Finite-size gap criteria for a 6-state chain with a matrix-product ground state

On an infinite chain with the states |0⟩, |1⟩, |2⟩, |3⟩, |4⟩, |5⟩, Ω has amplitudes ⋯A(s₁)A(s₂)⋯, where
A(0) = [[0,0,0], [0,1,0], [0,0,1]]
A(1) = [[1,0,0], [0,−1,0], [0,0,1]]
A(2) = [[0,0,0], [0,0,1], [0,0,0]]
A(3) = [[0,0,0], [1,0,0], [0,1,0]]
A(4) = [[0,1,0], [0,0,−1], [0,0,0]]
A(5) = [[0,0,0], [1,0,0], [0,−1,0]]
In H = Σhᵢ, each h projects 2 adjacent sites on the kernel of their density matrix in Ω. Bound the bulk gap Δ.

All bounds are rounded outwards (lower ones down, upper ones up). The percentage width comes from the printed bounds, as does the percentage after “at least”, which is rounded down.

The entries of A(s₁)A(s₂) give the 2-site states that occur in Ω:
(1,1): |11⟩ + |43⟩ + |45⟩
(1,2): |14⟩ + |40⟩ − |41⟩
(1,3): |42⟩ − |44⟩
(2,1): |03⟩ + |05⟩ − |13⟩ − |15⟩ + |31⟩ + |51⟩
(2,2): |00⟩ − |01⟩ − |10⟩ + |11⟩ + |23⟩ − |25⟩ + |34⟩ − |43⟩ + |45⟩ + |54⟩
(2,3): |02⟩ − |04⟩ − |12⟩ + |14⟩ + |20⟩ + |21⟩ − |40⟩ − |41⟩
(3,1): |33⟩ + |35⟩ − |53⟩ − |55⟩
(3,2): |03⟩ − |05⟩ + |13⟩ − |15⟩ + |30⟩ − |31⟩ − |50⟩ + |51⟩
(3,3): |00⟩ + |01⟩ + |10⟩ + |11⟩ + |32⟩ − |34⟩ − |52⟩ + |54⟩
They span 9 of 36 dimensions. Products of length 2 span all 3×3 matrices and 3 sites have exactly 9 zero-energy states. So on any longer stretch those differ only by their end indices, and Ω is the infinite chain's only one. The range of h is the orthogonal complement, spanned by these orthogonal vectors (squared norms in brackets):
φ₁ = |22⟩ (1)
φ₂ = |24⟩ (1)
φ₃ = |00⟩ − |54⟩ (2); φ₄ = |01⟩ − |10⟩ (2); φ₅ = |23⟩ + |25⟩ (2); φ₆ = |32⟩ + |52⟩ (2); φ₇ = |23⟩ − |25⟩ + |43⟩ − |45⟩ (4); φ₈ = |01⟩ + |10⟩ + 2|34⟩ (6); φ₉ = |00⟩ − 2|11⟩ + |43⟩ + |45⟩ + |54⟩ (8); φ₁₀ = 3|00⟩ + 2|11⟩ − 2|23⟩ + 2|25⟩ − 4|32⟩ + |43⟩ − 3|45⟩ + 4|52⟩ + 3|54⟩ (72); φ₁₁ = 3|00⟩ − 12|01⟩ − 12|10⟩ + 2|11⟩ − 11|23⟩ + 11|25⟩ + 14|32⟩ + 12|34⟩ + 10|43⟩ − 12|45⟩ − 14|52⟩ + 3|54⟩ (1332)
φ₁₂ = |02⟩ + |04⟩ (2); φ₁₃ = |12⟩ + |20⟩ (2); φ₁₄ = |14⟩ + |41⟩ (2); φ₁₅ = |02⟩ − |04⟩ + |12⟩ − |20⟩ (4); φ₁₆ = |02⟩ − |04⟩ − |12⟩ − |14⟩ + |20⟩ + 2|40⟩ + |41⟩ (10); φ₁₇ = 3|02⟩ − 3|04⟩ − 3|12⟩ + 2|14⟩ + 3|20⟩ − 20|21⟩ − 4|40⟩ − 2|41⟩ (460)
φ₁₈ = |03⟩ + |15⟩ (2); φ₁₉ = |05⟩ + |13⟩ (2); φ₂₀ = |30⟩ + |50⟩ (2); φ₂₁ = |30⟩ + |31⟩ − |50⟩ − |51⟩ (4); φ₂₂ = |03⟩ − |05⟩ + |13⟩ − |15⟩ − |30⟩ + |31⟩ + |50⟩ − |51⟩ (8); φ₂₃ = |03⟩ + |05⟩ − |13⟩ − |15⟩ − 2|31⟩ − 2|51⟩ (12)
φ₂₄ = |33⟩ − |35⟩ (2); φ₂₅ = |53⟩ − |55⟩ (2); φ₂₆ = |33⟩ + |35⟩ + |53⟩ + |55⟩ (4)
φ₂₇ = |42⟩ + |44⟩ (2)

H² is H plus anticommutators, and only those of overlapping terms can be negative. Projectors obey {h₁,h₂} ≥ −c(h₁ + h₂), where c² is the largest eigenvalue x < 1 of h₁h₂. Its distinct blocks with such an x above 0, with the inner products of the unnormalized vectors:
On the 56 states connected to |000⟩ h₁ and h₂ have ranks 42 and 42; x = 0.275
On the 48 states connected to |002⟩ h₁ and h₂ have ranks 36 and 36; x = 0.514
On the 48 states connected to |003⟩ h₁ and h₂ have ranks 36 and 36; x = 0.279
On the 24 states connected to |022⟩ h₁ and h₂ have ranks 18 and 18; (x − 1)¹³(279841x⁴ − 247043x³ + 59436x² − 4090x + 56) = 0; x = 0.536
On the 24 states connected to |033⟩ h₁ and h₂ have ranks 18 and 18; (12x − 1)(9x − 1)(6x − 1)(x − 1)¹³ = 0; x = 1/6
φ₂₇|2⟩, φ₂₇|4⟩ against |4⟩φ₁, |4⟩φ₂, |4⟩φ₂₇: [[1,0,1], [0,1,1]]; (2x − 1)(x − 1) = 0; x = 1/2
So c ≤ 0.733: H² ≥ (1 − 2c)H has coefficient −0.466 and fails.

Finite-size criteria. Let εₘ be the least nonzero level of m consecutive terms. Here ε₃ ≥ 0.2558, so for weights wⱼ the translates of (Σwⱼhⱼ)² sum to at least ε₃(Σwⱼ)²H/3, by Cauchy–Schwarz. That sum counts the products of terms n apart with weight qₙ = Σwⱼwⱼ₊ₙ. Compared with q₁H², it lacks only products of commuting terms, which are ≥ 0, and h² = h bounds its excess.
Knabe's flat weights: w = (1, 1, 1), q = (3, 2, 1), so 2H² + H ≥ (3²/3)·0.2558H, which is empty unless ε₃ > 1/3.
Gosset and Mozgunov's j(m + 1 − j): w = (3, 4, 3), q = (34, 24, 9), so 24H² + 10H ≥ (10²/3)·0.2558H, which is empty unless ε₃ > 3/10.

The transfer map E(X) = ΣA(s)XA(s)ᵀ is [[1,1,0], [2,2,2], [0,2,2]] on X₁₁,X₂₂,X₃₃, [[−1,−1], [0,0]] on X₁₂,X₂₃ (likewise transposed) and 1 on X₁₃ (likewise transposed). From (x + 1)²x²(x − 1)²(x³ − 5x² + 2x + 4) = 0 its top eigenvalue is λ = 4.3234, with left eigenvector L = diag(1, 1.662, 1.430) and right R = diag(1, 3.323, 2.861). The next in modulus is 1.3579, so the correlation length is 0.863.

Upper bound. Superpose, with phases zˣ = e^(ikx), the states in which site x has B in place of A, where B(0) = e₃₂, B(1) = −3e₂₁ + e₃₂, B(2) = e₂₂, B(3) = 0, B(4) = −4e₂₂, B(5) = 0 in matrix units eᵢⱼ. A term of H feels only the copies with B under it, and each φ with N ≠ 0 contributes (from unrounded λ, L and R, here and below):
φ | N = ⟨φ|BA + zAB⟩ | tr(N†LNR)/‖φ‖²
φ₁ | e₂₃ | 4.754
φ₂ | −e₂₃ | 4.754
φ₃ | (1−3z)e₃₂ | 23.77 − 14.26 cos k
φ₄ | −3ze₂₁ − 2e₃₂ | 16.99
φ₅ | 2e₂₁ | 3.323
φ₈ | −3ze₂₁ − 6ze₃₂ | 31.02
φ₉ | (−2−6z)e₂₁ + (3+3z)e₃₂ | 19.00 + 15.68 cos k
φ₁₀ | (2+6z)e₂₁ + (1+9z)e₃₂ | 6.337 + 1.742 cos k
φ₁₁ | (2+42z)e₂₁ + (1−27z)e₃₂ | 4.811 + 0.01686 cos k
φ₁₂ | −3ze₂₂ | 24.85
φ₁₃ | e₂₂ + e₃₃ | 4.807
φ₁₄ | −3ze₁₁ + (1+3z)e₂₂ − e₃₃ | 34.16 + 16.57 cos k
φ₁₅ | (−1+3z)e₂₂ + 3e₃₃ | 23.01 − 8.284 cos k
φ₁₆ | −3ze₁₁ + 2e₃₃ | 2.537
φ₁₇ | 6ze₁₁ + (25+15z)e₂₂ + e₃₃ | 10.29 + 9.004 cos k
φ₁₈ | 2e₃₁ | 2.861
φ₁₉ | 2e₃₁ | 2.861
φ₂₁ | −6ze₃₁ | 12.87
φ₂₂ | −6ze₃₁ | 6.437
φ₂₇ | −3ze₁₂ | 14.96
The sum 254.4 + 20.47 cos k, over λ²tr(LR) = 198.4, is the energy per site: 1.179 at k = π. Copies 0,1,2,3 sites apart overlap by 2.58, −0.409, 0.0947, −0.0219, and the Fourier sum of all overlaps is the squared norm per site, 3.644. So Δ ≤ 0.324. The single mode Σₓe^(ikx)(Oₓ − ⟨O⟩)Ω with O = |4⟩⟨5| and k = 0 gives 0.623. Optimizing B on 1, 2 sites (45, 270 parameters, 0.2 s) gives Δ ≤ 0.320, 0.311 at k = π.

The lower bounds from each length follow, but no length makes a finite-size criterion positive. A semidefinite program also finds a γ for which H² − γH splits into positive m-term pieces and positive distant products, so Δ ≥ γ.
m | largest matrix | εₘ ≥ | unknowns in the program | γ | seconds
2 | 56 | 0.2676 | 96 | 0.0630 | 0.2
3 | 304 | 0.2558 | 4196 | 0.294 | 28

So 0.294 ≤ Δ ≤ 0.311, a width of 5.5% of the upper bound. The level ε₃ ≤ 0.2559, with 36, 52, 12% of its energy on successive terms, lies at least 12% below Δ: the ends put it inside the bulk gap.

Multiplying A(4) by t and rebuilding h gives these brackets, from γ on 2 terms and B on 1 site:
t | correlation length | Δ
1/3 | 0.878 | 0.00107 to 0.391
1/2 | 0.900 | 0.102 to 0.386
1 | 0.863 | 0.0630 to 0.320
2 | 1.13 | 0 to 0.195
3 | 1.71 | 0 to 0.129